Two-electron density-matrix bounds for triplet CCl⁻, (10e, 7o)

The bond length is set to 1.89 Å. H is the Coulomb Hamiltonian of 10 electrons in the 7 natural orbitals of a ³A₂ CASSCF/cc-pVDZ solution, with 7 inner orbitals (5 a₁, 1 b₁, 1 b₂) kept full. This finite model is defined by its integrals in double precision, and its lower bounds say nothing about the continuum.

Orbitals (C2v labels; main atomic weights):
1 (b₁), 2 (b₂): Cl 3pπ
3 (a₁): σ; C 2s 70%, Cl 3p 29%
4 (a₁): mixed σ; Cl 3p 44%, C 2p 31%
5 (b₁), 6 (b₂): C 2pπ
7 (a₁): σ*; C 2p 65%, Cl 3p 22%

The determinant Φ with occupations |2222110⟩ and unpaired spins up lies at −497.2523 hartree. E is H's lowest triplet eigenvalue, in millihartree (mEh) from there, and −E will be called the correlation energy. How closely does each positivity condition bound E, and what does it forbid?

Energy bounds are rounded outwards (lower ones down, upper ones up). The gaps and percentages that follow come from the printed numbers, and are rounded down where marked ≥.

⟨H⟩ is linear in the one- and two-electron density matrices (the moments), so its minimum under conditions that every state obeys is a lower bound, here certified in interval arithmetic. The minimizing moments are called the optimum. With annihilators a, occupations n = a†a and their total N, ⟨B†B⟩ ≥ 0 for any linear combination B of monomials aa (D), a†a† (Q) or a†a (G). For aaa (T1) or a†aa (T2), the three-electron terms cancel in ⟨B†B + BB†⟩ ≥ 0. With S_z = S = 1, the sum rules are ⟨X(N↑ − 6)⟩ = ⟨X(N↓ − 4)⟩ = ⟨XS₊⟩ = 0 for X = 1 or a†a. They fix 15 ↑↑, 24 ↑↓ and 6 ↓↓ electron pairs, and 0, 3 and 3 hole pairs. The 503 distinct moments fill blocks of these sizes.
operators | A₁ | A₂ | B₁ | B₂
D, Q, ΔS_z = 0 | 17 | 8 | 12 | 12
D, Q, ΔS_z = ±1 | 5 | 4 | 6 | 6
G, ΔS_z = 0 | 34 | 16 | 24 | 24
G, ΔS_z = ±1 | 17 | 8 | 12 | 12
T1, ΔS_z = ±1/2 | 39 | 36 | 36 | 36
T1, ΔS_z = ±3/2 | 7 | 12 | 8 | 8
T2, ΔS_z = ±1/2 | 138 | 108 | 122 | 122
T2, ΔS_z = ±3/2 | 39 | 36 | 36 | 36

H couples Φ by V = 105 mEh to a function with occupations |2220112⟩ that lies Δ = 871 above it, so those two alone reach about Δ/2 − √(V² + Δ²/4) = −12. Full CI (56 ³A₂ functions) gives a state Ψ with the leading weights |2222110⟩ 0.974, |2220112⟩ 0.012, |2212111⟩ 0.0069, |2202112⟩ 0.0029, |1221211⟩ 0.0014, |2121121⟩ 0.0014 and occupations 1.998, 1.998, 1.987, 1.973, 1.002, 1.002, 0.041. Ψ proves E ≤ −24.6868 and is numerically exact, so a lower bound's gap to that is its own slack. Among cheaper upper bounds, CISD (31 functions) gives −24.05 and CISDT (51 functions) gives −24.6823, with excitations counted by orbital occupations.

In the ladder, Pauli caps each spin orbital at one electron. An eigenvalue is the least value of a condition's mean square over B with coefficients of norm 1, and the last column has those below −10⁻⁵ of the next two conditions, at each optimum.
conditions | E ≥ | gap | gap over −E | seconds | eigenvalues
D | −5704 | 5679.3132 | 23005% | 0.1 | Q −3.9, G −20
D+Pauli | −4607 | 4582.3132 | 18562% | 0.1 | Q −1.0, G −7.0
DQ | −41.82 | 17.1332 | 69% | 0.2 | G −0.11, T1 −0.048
DG | −33.16 | 8.4732 | 34% | 0.3 | Q −0.022, T1 −0.020
DQG | −24.8447 | 0.1579 | 0.64% | 0.3 | T1 −0.00069, T2 −0.0011
DQG+T1 | −24.7691 | 0.0823 | 0.33% | 0.5 | T2 −0.00020
DQG+T2 | −24.6872 | 0.0004 | 0.0016% | 2.8 | –
DQG+T1+T2 | −24.6872 | 0.0004 | 0.0016% | 3.2 | –

D alone lets orbital 4 [mixed σ] hold 4.80 electrons, and Pauli closes 19% of the D gap.

The D+Pauli optimum violates Q, for example on orbitals 1, 2 [Cl 3pπ]. For B = a†₁↑a†₂↑, B†B = (1−n₁↑)(1−n₂↑) = 1 − n₁↑ − n₂↑ + n₁↑n₂↑ has the rounded mean 0.000 in Ψ, but −0.999 in that optimum. In all, Q closes 99.6% of the D+Pauli gap. Imposing this inequality alone gives E ≥ −4524, or 1.8% of the gain from Q. All of Q on these 2 orbitals gives E ≥ −4256, or 7.7% of that gain.

The DQ optimum violates G, for example on orbitals 1 [Cl 3pπ], 4 [mixed σ], 5 [C 2pπ] and 7 [σ*]. Take B₁ = a†₅↓a₁↓, B₂ = a†₇↑a₄↑ and B₃ = a†₄↓a₇↓.
rounded mean of | Ψ | DQ
B₁†B₁ = n₁↓(1−n₅↓) = n₁↓ − n₁↓n₅↓ | 0.996 | 0.970
B₂†B₂ = n₄↑(1−n₇↑) = n₄↑ − n₄↑n₇↑ | 0.978 | 0.968
B₃†B₃ = (1−n₄↓)n₇↓ = n₇↓ − n₄↓n₇↓ | 0.013 | 0.016
B₁†B₂ = a†₁↓a₅↓a†₇↑a₄↑ = −a†₁↓a†₇↑a₅↓a₄↑ | 0.003 | 0.001
B₁†B₃ = a†₁↓a₅↓a†₄↓a₇↓ = a†₁↓a†₄↓a₇↓a₅↓ | −0.025 | −0.133
B₂†B₃ = a†₄↑a₇↑a†₄↓a₇↓ = a†₄↑a†₄↓a₇↓a₇↑ | −0.107 | −0.144
For B = B₁ + B₂ + 5B₃, the last column gives ⟨B†B⟩ = 0.970 + 0.968 + 25×0.016 + 2×0.001 − 10×0.133 − 10×0.144 = −0.430, against 0.985 in Ψ. In all, G closes 99.1% of the DQ gap. Imposing this 3×3 block alone gives E ≥ −39.33, or 15% of the gain from G. All of G on these 4 orbitals gives E ≥ −35.09, or 40% of that gain.

The DG optimum violates Q, for example on orbitals 3 [σ], 4 [mixed σ] and 7 [σ*]. Take B₁ = a†₇↑a†₇↓, B₂ = a†₄↑a†₄↓ and B₃ = a†₃↑a†₃↓.
rounded mean of | Ψ | DG
B₁†B₁ = (1−n₇↑)(1−n₇↓) = 1 − n₇↑ − n₇↓ + n₇↑n₇↓ | 0.974 | 0.956
B₂†B₂ = (1−n₄↑)(1−n₄↓) = 1 − n₄↑ − n₄↓ + n₄↑n₄↓ | 0.012 | 0.010
B₃†B₃ = (1−n₃↑)(1−n₃↓) = 1 − n₃↑ − n₃↓ + n₃↑n₃↓ | 0.003 | 0.006
B₁†B₂ = a₇↓a₇↑a†₄↑a†₄↓ = a†₄↑a†₄↓a₇↓a₇↑ | −0.107 | −0.121
B₁†B₃ = a₇↓a₇↑a†₃↑a†₃↓ = a†₃↑a†₃↓a₇↓a₇↑ | −0.053 | −0.103
B₂†B₃ = a₄↓a₄↑a†₃↑a†₃↓ = a†₃↑a†₃↓a₄↓a₄↑ | 0.006 | −0.001
For B = B₁ + 3B₂ + 3B₃, the last column gives ⟨B†B⟩ = 0.956 + 9×0.010 + 9×0.006 − 6×0.121 − 6×0.103 − 18×0.001 = −0.262, against 0.257 in Ψ. In all, Q closes 98% of the DG gap. Imposing this 3×3 block alone gives E ≥ −29.13, or 48% of the gain from Q. All of Q on these 3 orbitals gives E ≥ −27.85, or 64% of that gain.

The DQG optimum violates T1, for example on orbitals 3 [σ], 4 [mixed σ] and 7 [σ*]. Take B₁ = a₄↓a₄↑a₃↓ and B₂ = a₇↓a₇↑a₃↓ (braces are anticommutators).
rounded mean of | Ψ | DQG
{B₁†, B₁} = n₃↓n₄↑n₄↓ + (1−n₃↓)(1−n₄↑)(1−n₄↓) = 1 − n₃↓ − n₄↑ − n₄↓ + n₃↓n₄↑ + n₃↓n₄↓ + n₄↑n₄↓ | 0.97675 | 0.97727
{B₂†, B₂} = n₃↓n₇↑n₇↓ + (1−n₃↓)(1−n₇↑)(1−n₇↓) | 0.01215 | 0.01170
{B₁†, B₂} = [n₃↓ + (1−n₃↓)]a†₄↑a†₄↓a₇↓a₇↑ = a†₄↑a†₄↓a₇↓a₇↑ | −0.10705 | −0.10761
In the last column the cross term's size exceeds the Cauchy–Schwarz limit √(0.97727×0.01170) = 0.10693. For B = B₁ + 9B₂, ⟨B†B + BB†⟩ = 0.97727 + 81×0.01170 − 18×0.10761 = −0.01201, against 0.03400 in Ψ. In all, T1 closes 48% of the DQG gap. Imposing this 2×2 block alone gives E ≥ −24.8419, or 3.7% of the gain from T1. All of T1 on these 3 orbitals gives E ≥ −24.8097, or 46% of that gain.

The DQG optimum violates T2, for example on orbitals 3 [σ], 4 [mixed σ] and 7 [σ*]. Take B₁ = a†₄↓a₇↓a₇↑, B₂ = a†₇↓a₄↑a₃↓ and B₃ = a†₄↓a₇↑a₃↓, with {B₁†, B₂} = 0.
rounded mean of | Ψ | DQG
{B₁†, B₁} = (1−n₄↓)n₇↑n₇↓ + n₄↓(1−n₇↑)(1−n₇↓) = n₄↓ − n₄↓n₇↑ − n₄↓n₇↓ + n₇↑n₇↓ | 0.98650 | 0.98657
{B₂†, B₂} = n₃↓n₄↑(1−n₇↓) + (1−n₃↓)(1−n₄↑)n₇↓ | 0.97674 | 0.97716
{B₃†, B₃} = n₃↓(1−n₄↓)n₇↑ + (1−n₃↓)n₄↓(1−n₇↑) | 0.01392 | 0.01332
{B₁†, B₃} = −[(1−n₄↓)n₇↑ − n₄↓(1−n₇↑)]a†₇↓a₃↓ = (n₄↓ − n₇↑)a†₇↓a₃↓ | −0.04065 | −0.04115
{B₂†, B₃} = −[n₃↓ + (1−n₃↓)]a†₄↑a†₄↓a₇↓a₇↑ = −a†₄↑a†₄↓a₇↓a₇↑ | 0.10705 | 0.10761
For B = B₁ − 3B₂ + 25B₃, the last column gives ⟨B†B + BB†⟩ = 0.98657 + 9×0.97716 + 625×0.01332 − 50×0.04115 − 150×0.10761 = −0.09299, against 0.38716 in Ψ. In all, T2 closes 99.7% of the DQG gap. Imposing this 3×3 block alone gives E ≥ −24.8424, or 1.5% of the gain from T2. All of T2 on these 3 orbitals gives E ≥ −24.7855, or 38% of that gain.

The DQG+T1 optimum violates T2, for example on orbitals 1 [Cl 3pπ], 3 [σ], 5 [C 2pπ] and 7 [σ*]. Take B₁ = a†₇↑a₃↓a₁↓ and B₂ = a†₁↑a₅↓a₁↓.
rounded mean of | Ψ | DQG+T1
{B₁†, B₁} = n₁↓n₃↓(1−n₇↑) + (1−n₁↓)(1−n₃↓)n₇↑ = n₇↑ + n₁↓n₃↓ − n₁↓n₇↑ − n₃↓n₇↑ | 0.975037 | 0.974866
{B₂†, B₂} = (1−n₁↑)n₁↓n₅↓ + n₁↑(1−n₁↓)(1−n₅↓) | 0.000022 | −0.000002
{B₁†, B₂} = [n₁↓ + (1−n₁↓)]a†₁↑a†₃↓a₇↑a₅↓ = a†₁↑a†₃↓a₇↑a₅↓ | 0.003002 | 0.003202
The last column's −0.000002 for B₂ is already impossible, and the cross term makes it worse. For B = B₁ − 181B₂, ⟨B†B + BB†⟩ = 0.974866 − 32761×0.000002 − 362×0.003202 = −0.249780, against 0.609055 in Ψ. In all, T2 closes 99.5% of the DQG+T1 gap. Imposing this 2×2 block alone gives E ≥ −24.7689, or 0.2% of the gain from T2. All of T2 on these 4 orbitals gives E ≥ −24.7683, or 1.0% of that gain.

The optima's moments, here and above, are uncertified. In this selection, n with no arrow counts both spins, and S is an orbital's spin.
rounded mean of | Ψ | DQG+T1+T2 | DQG+T1 | DQG | DQ
n₁, n₂ | 1.998 | 1.998 | 1.998 | 1.998 | 1.978
n₃ | 1.987 | 1.987 | 1.987 | 1.986 | 1.982
n₄ | 1.973 | 1.973 | 1.973 | 1.972 | 1.959
n₅, n₆ | 1.002 | 1.002 | 1.002 | 1.002 | 1.026
n₇ | 0.041 | 0.041 | 0.041 | 0.041 | 0.050
a†₇↑a†₇↓a₄↓a₄↑ | −0.107 | −0.107 | −0.108 | −0.108 | −0.144
a†₇↑a†₇↓a₃↓a₃↑ | −0.053 | −0.053 | −0.053 | −0.053 | −0.069
a†₇↑a†₇↓a₁↓a₁↑ | −0.008 | −0.008 | −0.008 | −0.008 | −0.013
S₅·S₆ | 0.249 | 0.249 | 0.249 | 0.249 | 0.236

So −24.6872 ≤ E ≤ −24.6868. CISD provably holds at least 24.05/24.8447 ≥ 96.8% of the correlation energy by DQG, and 24.05/24.6872 ≥ 97.4% by DQG+T1+T2.